The C–N midpoint density in triplet CN₂ from energy bounds alone

CN₂ is linear, in the order N–C–N along z. It has N–C = 1.23 Å. Ĥ is the Coulomb Hamiltonian of 8 electrons (12 more are frozen) in 9 orbitals: 3σu² 1πu⁴ 1πg² of Hartree–Fock (ROHF) in cc-pVDZ, and the 4 virtual combinations closest to the STO-3G space. Its rounded integrals define a finite-basis problem, not the continuum one. Energies are in mEh, with totals counted from E(ROHF) = −146.659 Eh. The spin-averaged Fock levels are 3σu −621 (92% on N), 1πu −571 (52% on N), 1πg −246 (100% on N), 2πu 320 (52% on C), 5σg 548 (54% on C) and 4σu 1244. Percentages are uncertified weights of orbitals on sets of like atoms and, below, of vectors in excitations i → a of the ROHF determinant (only the largest are listed).

ψ is the lowest of 950 ³B₁g states (in D₂h), and A is the C–N midpoint density, the density of all electrons halfway between those nuclei, averaged over the 2 such bonds (in a₀⁻³). Operators are projected on these states. Enclose ⟨A⟩ in ψ from the concavity of the lowest energy of Ĥ + λA, using a sharp floor under the second level and these trial states, found anew at each λ in fixed orbitals: configuration interaction truncated by excitation rank. Bounds are rounded outwards. Widths are taken from the printed bounds; other table entries, intermediate steps and diagnostics use unrounded values.

As exceptions, the worked example's bounds on ⟨A⟩, its δ, each λ* and ratios quoted in the text come from the printed numbers. The Ritz bound U is rounded up, and Temple's L down.

The ROHF value is 0.45. A's spectrum lies between A₋ = 0.355 and A₊ = 0.498. With ψ as a trial state, the lowest ³B₁g level of Ĥ + λ(A − 0.45) obeys E₀(λ) ≤ E₀(0) + λ(⟨A⟩ − 0.45). So ⟨A⟩ is enclosed by a Ritz bound U ≥ E₀(0) and Temple's L = E − σ²/(β − E) ≤ E₀(±λ), where E and σ are a trial state's mean energy and spread. β is the second level (at λ = 0, 49% 1πu² → 1πg²) rounded down, and is proved by an untimed Cholesky factorization after lifting the lowest state. λ is in mEh per a₀⁻³.

CISDT (311 functions) has U = −141.9. At λ = 5000, L = −165.22 − 86.375²/(178 + 165.22) ≈ −187.0, so ⟨A⟩ ≥ 0.45 + (−187.0 + 141.9)/5000 ≈ 0.440. At λ = −5000, L = −156.88 − 83.437²/(171 + 156.88) ≈ −178.2, so ⟨A⟩ ≤ 0.45 + (−141.9 + 178.2)/5000 ≈ 0.458.
λ | E | σ | β | L | ⟨A⟩
−20000 | −329.3 | 100 | −18 | −361.6 | ≤ 0.461
−10000 | −198.1 | 86.3 | 123 | −221.3 | ≤ 0.458
−5000 | −156.9 | 83.4 | 171 | −178.2 | ≤ 0.458
−2000 | −144.1 | 82.8 | 188 | −164.8 | ≤ 0.462
−1000 | −142.3 | 82.9 | 191 | −163.0 | ≤ 0.472
0 | −142.0 | 83.0 | 193 | −162.6 | –
1000 | −143.1 | 83.2 | 193 | −163.8 | ≥ 0.428
2000 | −145.9 | 83.7 | 192 | −166.6 | ≥ 0.437
5000 | −165.2 | 86.4 | 178 | −187.0 | ≥ 0.440
10000 | −242.2 | 99.3 | −140 | −338.8 | ≥ 0.430
20000 | −1055.8 | 171 | −1070 | none | –

Summed over excited states, the uncertified curvature −E₀″(0) is χ = 2×0.0121²/1309 (32% 3σu 1πu² → 1πg 2πu 5σg) + 2×0.0141²/1513 (39% 3σu → 4σu) + 2×0.0142²/1538 (24% 3σu² 1πu² → 1πg² 2πu²) + 2×0.0107²/1755 (39% 3σu² → 5σg²) + … ≈ 1.52×10⁻⁶. If the uncertainty δ = U − L(0) = 20.7 and χ stayed constant, ±λ would give a width of 2δ/λ + χλ, which is least, 0.016, at λ* = √(41.4/(1.52×10⁻⁶)) ≈ 5200. Of the actual 0.018, rounding aside, about 47% comes from curvature, 47% from the errors of L and the rest from the error of U. Upper bounds E cannot replace L: doing so at λ = ±20 would claim [0.449619, 0.449649], and miss the true 0.449593.

For each trial space, trying round λ in a range set by λ*, the excitation gap and A's spread, and with the width in units of 0.000576, the distance from ROHF's 0.450169 to the uncertified true 0.449593:
trial | dimension | ms each | δ | λ* | best λ tried | lower | upper | width
ROHF | 1 | <0.1 | 1000 | 36000 | 5000, −10000 | A₋ | A₊ | 250
CIS | 10 | 0.2 | 490 | 25000 | 5000, −20000 | A₋ | A₊ | 250
CISD | 73 | 0.6 | 56 | 8600 | 5000, −10000 | 0.431 | 0.465 | 59
CISDT | 311 | 5 | 21 | 5200 | ±5000 | 0.440 | 0.458 | 31
CISDTQ | 666 | 31 | 0.73 | 980 | ±1000 | 0.4480 | 0.4511 | 5.4
CISDTQ5 | 891 | 73 | 0.11 | 380 | ±500 | 0.4489 | 0.4502 | 2.3
CISDTQ56 | 946 | 86 | 9.2×10⁻⁵ | 11 | ±10 | 0.449576 | 0.449610 | 0.059

From CISDT to CISDTQ56, δ shrinks 230000-fold and the width 530-fold. The ROHF value, 0.4501691, is first excluded by CISDTQ56, and that proves that correlation in this space lowers ⟨A⟩ by 0.000559 to 0.000594 a₀⁻³. Of the uncertified shift, −0.000576, changes of occupation (chiefly 3σu −0.012, 1πu −0.155, 1πg +0.013, 2πu +0.141 and 5σg +0.009) supply −0.000408. The other −0.000168 is off-diagonal, A_pq times the density matrix, with its largest term from 3σu–4σu (2×0.0236×(−0.00357) ≈ −0.00017).

Varying N–C, with new orbitals but λ kept near its best value above, CISDTQ56 gives:
N–C | ROHF value | β − U | δ | λ | lower | upper
1.10 Å | 0.59429 | 449 | 1.7×10⁻⁵ | ±5 | 0.594073 | 0.594090
1.23 Å | 0.45017 | 337 | 9.2×10⁻⁵ | ±10 | 0.449576 | 0.449610
1.40 Å | 0.316 | 226 | 0.00061 | ±20 | 0.314401 | 0.314489
1.50 Å | 0.25652 | 177 | 0.0015 | ±50 | 0.25390 | 0.25404

So ⟨A⟩ falls at each step from 1.10 Å to 1.50 Å.